Bounds on He₅H⁹⁺ (centred trigonal bipyramid, R = 1.25 bohr) carried over from other molecules

Two electrons move in the continuum around fixed nuclei: He(1) and He(2) are the poles of a trigonal bipyramid and He(3), He(4) and He(5) its equator, all at a distance R from H at its centre, where R = 1.25. In atomic units Ĥ = h₁ + h₂ + 1/r₁₂, with h = −∇²/2 − 1/r_H − 2/r_He(1) − 2/r_He(2) − 2/r_He(3) − 2/r_He(4) − 2/r_He(5). Energies omit the nuclear repulsion, 5·2/1.25 + 6·4/1.7678 + 3·4/2.1651 + 4/2.5 ≈ 28.719. The point group is D3h, with H at (0, 0, 0), He(1) at (0, 0, 1.25) and He(3) at (1.25, 0, 0) and the others placed by symmetry. How well do certified results for other charges and sizes bound the energy E of its lowest singlet and triplet, with no new integral?

Bounds are rounded outwards (lower ones down, upper ones up), with L/κ and its weighted sum rounded down and the cost of missing charge up. Percentages come from the printed numbers.

Let another molecule have the certified lower bound L, and fit on some of these centres when enlarged κ times. Scaling gives κT − ΣZ/r + 1/r₁₂ ≥ L/κ with its charges Z, where T is the kinetic energy. Averaging over equivalent placings shares those charges out. From a library of solved molecules of comparable charge and size, a linear program picks some, with weights w that use no more repulsion than Ĥ has (Σw ≤ 1), and leave a share t = 1 − Σwκ ≥ 0 of T. If charges totalling z are missing once w is rounded down, they and tT are bounded like a hydrogenic atom, which costs z²/t for singlets and 5z²/(8t) for triplets. Then E is at least Σ wL/κ less that cost. Each row names a molecule, its charges and the centres that it is put on, and κ is the first two centres' distance here over that in the molecule (rounded up if irrational).

singlets of diatomics | L | κ | Z at H | Z at He(1) | Z at He(3) | L/κ | w
Be₂⁶⁺ (4, 4) on He(1), He(3) | −18.805 | 1.767767/2.5 ≈ 0.70711 | 0 | 2 | 4/3 | −26.595 | 0.592
C₂¹⁰⁺ (6, 6) on H, He(1) | −44.857 | 1.25/1.25 = 1 | 6 | 3 | 0 | −44.857 | 0.166
N₂¹²⁺ (7, 7) on He(1), He(3) | −57.682 | 1.767767/1.5 ≈ 1.17852 | 0 | 3.5 | 7/3 | −48.945 | 0.017
F₂¹⁶⁺ (9, 9) on He(1), He(2) | −94.620 | 2.5/1.25 = 2 | 0 | 9 | 0 | −47.310 | 0.027
F₂¹⁶⁺ (9, 9) on He(3), He(4) | −94.620 | 2.165064/1.25 ≈ 1.73206 | 0 | 0 | 6 | −54.629 | 0.194
weighted sum |  | 0.9946636 | 0.996 | 1.9845 | 1.993 | −35.8980 | 0.996

With z = 0.004 + 2·0.0155 + 3·0.007 and t = 0.0053364, E ≥ −35.8980 − 0.5877 = −36.4857.

singlets of up to four centres | L | κ | Z at H | Z at He(1) | Z at He(3) | L/κ | w
B₃¹³⁺ (5, 5, 5) on He(1), He(3), He(2) | −43.979 | 1.767767/1 ≈ 1.76777 | 0 | 5 | 5/3 | −24.879 | 0.081
C₃¹⁶⁺ (6, 6, 6) on He(1), He(3), He(2) | −58.125 | 1.767767/1 ≈ 1.76777 | 0 | 6 | 2 | −32.881 | 0.265
He₃H⁵⁺ (1, 2, 2, 2) on H, He(3), He(4), He(5) | −6.476 | 1.25/2.5 = 0.5 | 1 | 0 | 2 | −12.952 | 0.306
He₄⁶⁺ (2, 2, 2, 2) on H, He(3), He(4), He(5) | −9.140 | 1.25/2 = 0.625 | 2 | 0 | 2 | −14.624 | 0.319
Li₃He⁹⁺ (2, 3, 3, 3) on H, He(3), He(4), He(5) | −21.480 | 1.25/1 = 1.25 | 2 | 0 | 3 | −17.184 | 0.027
weighted sum |  | 0.99777342 | 0.998 | 1.995 | 1.996 | −19.8210 | 0.998

With z = 0.002 + 2·0.005 + 3·0.004 and t = 0.00222658, E ≥ −19.8210 − 0.2587 = −20.0797.

singlets of up to six centres | L | κ | Z at H | Z at He(1) | Z at He(3) | L/κ | w
C₃¹⁶⁺ (6, 6, 6) on He(1), He(3), He(2) | −58.125 | 1.767767/1 ≈ 1.76777 | 0 | 6 | 2 | −32.881 | 0.198
He₆¹⁰⁺ (2, 2, 2, 2, 2, 2) on H, He(1), He(2), He(3), He(4), He(5) | −18.774 | 1.25/1.25 = 1 | 2 | 2 | 2 | −18.774 | 0.405
C₃¹⁶⁺ (6, 6, 6) on He(3), He(4), He(5) | −60.498 | 2.165064/1 ≈ 2.16507 | 0 | 0 | 6 | −27.943 | 0.069
He₃H⁵⁺ (1, 2, 2, 2) on H, He(3), He(4), He(5) | −6.476 | 1.25/2.5 = 0.5 | 1 | 0 | 2 | −12.952 | 0.188
weighted sum |  | 0.99840829 | 0.998 | 1.998 | 1.996 | −18.4770 | 0.86

With z = 0.002 + 2·0.002 + 3·0.004 and t = 0.00159171, E ≥ −18.4770 − 0.2036 = −18.6806. From above, the library's best singlet trial function for this shape, that of He₆¹⁰⁺ (2, 2, 2, 2, 2, 2) on H, He(1), He(2), He(3), He(4), He(5), with κ = 1, has T ≤ 4.010, 1/r₁₂ ≤ 1.112 and Σ1/r ≥ 3.735 at H, 1.660 at He(1)/He(2) and 1.630 at He(3)/He(4)/He(5), so E ≤ 4.010 + (1.112 − 3.735 − 4·1.660 − 6·1.630) ≤ −15.033.

triplets of diatomics | L | κ | Z at H | Z at He(1) | Z at He(3) | L/κ | w
Be₂⁶⁺ (4, 4) on He(1), He(3) | −18.805 | 1.767767/2.5 ≈ 0.70711 | 0 | 2 | 4/3 | −26.595 | 0.592
C₂¹⁰⁺ (6, 6) on H, He(1) | −44.837 | 1.25/1.25 = 1 | 6 | 3 | 0 | −44.837 | 0.166
N₂¹²⁺ (7, 7) on He(1), He(3) | −57.681 | 1.767767/1.5 ≈ 1.17852 | 0 | 3.5 | 7/3 | −48.944 | 0.017
F₂¹⁶⁺ (9, 9) on He(1), He(2) | −94.619 | 2.5/1.25 = 2 | 0 | 9 | 0 | −47.310 | 0.027
F₂¹⁶⁺ (9, 9) on He(3), He(4) | −94.619 | 2.165064/1.25 ≈ 1.73206 | 0 | 0 | 6 | −54.629 | 0.194
weighted sum |  | 0.9946636 | 0.996 | 1.9845 | 1.993 | −35.8947 | 0.996

With z = 0.004 + 2·0.0155 + 3·0.007 and t = 0.0053364, E ≥ −35.8947 − 0.3673 = −36.2620.

triplets of up to four centres | L | κ | Z at H | Z at He(1) | Z at He(3) | L/κ | w
B₃¹³⁺ (5, 5, 5) on He(1), He(3), He(2) | −43.022 | 1.767767/1 ≈ 1.76777 | 0 | 5 | 5/3 | −24.337 | 0.093
C₃¹⁶⁺ (6, 6, 6) on He(1), He(3), He(2) | −57.552 | 1.767767/1 ≈ 1.76777 | 0 | 6 | 2 | −32.557 | 0.255
C₃¹⁶⁺ (6, 6, 6) on He(3), He(4), He(5) | −59.660 | 2.165064/1 ≈ 2.16507 | 0 | 0 | 6 | −27.556 | 0.007
He₃H⁵⁺ (1, 2, 2, 2) on H, He(3), He(4), He(5) | −6.463 | 1.25/2.5 = 0.5 | 1 | 0 | 2 | −12.926 | 0.286
He₄⁶⁺ (2, 2, 2, 2) on H, He(3), He(4), He(5) | −8.758 | 1.25/2 = 0.625 | 2 | 0 | 2 | −14.013 | 0.356
weighted sum |  | 0.99583945 | 0.998 | 1.995 | 1.991 | −19.4438 | 0.997

With z = 0.002 + 2·0.005 + 3·0.009 and t = 0.00416055, E ≥ −19.4438 − 0.2285 = −19.6723.

triplets of up to six centres | L | κ | Z at H | Z at He(1) | Z at He(3) | L/κ | w
He₆¹⁰⁺ (2, 2, 2, 2, 2, 2) on H, He(1), He(2), He(3), He(4), He(5) | −17.216 | 1.25/1.25 = 1 | 2 | 2 | 2 | −17.216 | 1
weighted sum |  | 1 | 2 | 2 | 2 | −17.2160 | 1

No charge is missing (and a surplus only lowers the bound), so E ≥ −17.2160. From above, the library's best triplet trial function for this shape, that of He₆¹⁰⁺ (2, 2, 2, 2, 2, 2) on H, He(1), He(2), He(3), He(4), He(5), with κ = 1, has T ≤ 4.818, 1/r₁₂ ≤ 0.713 and Σ1/r ≥ 2.905 at H, 2.097 at He(1)/He(2) and 1.424 at He(3)/He(4)/He(5), so E ≤ 4.818 + (0.713 − 2.905 − 4·2.097 − 6·1.424) ≤ −14.306.

Solving this system directly shows the losses. In brackets is each bound's distance from the direct upper bound, relative to the ionization energy (the ion's ground energy, from a separate trial function, less this level's upper bound: −8.264 + 15.617 = 7.353 for ¹A₁′, −8.264 + 14.670 = 6.406 for ³A₂″):

spin | direct enclosure | direct, without electron repulsion | carried lower bounds | carried upper bound
singlet | [−15.617799, −15.617459] | −16.530 (12%) | −36.4857 (284%), −20.0797 (61%), −18.6806 (42%) | −15.033 (7.9%)
triplet | [−14.670752, −14.670559] | −15.297 (9.8%) | −36.2620 (337%), −19.6723 (78%), −17.2160 (40%) | −14.306 (5.7%)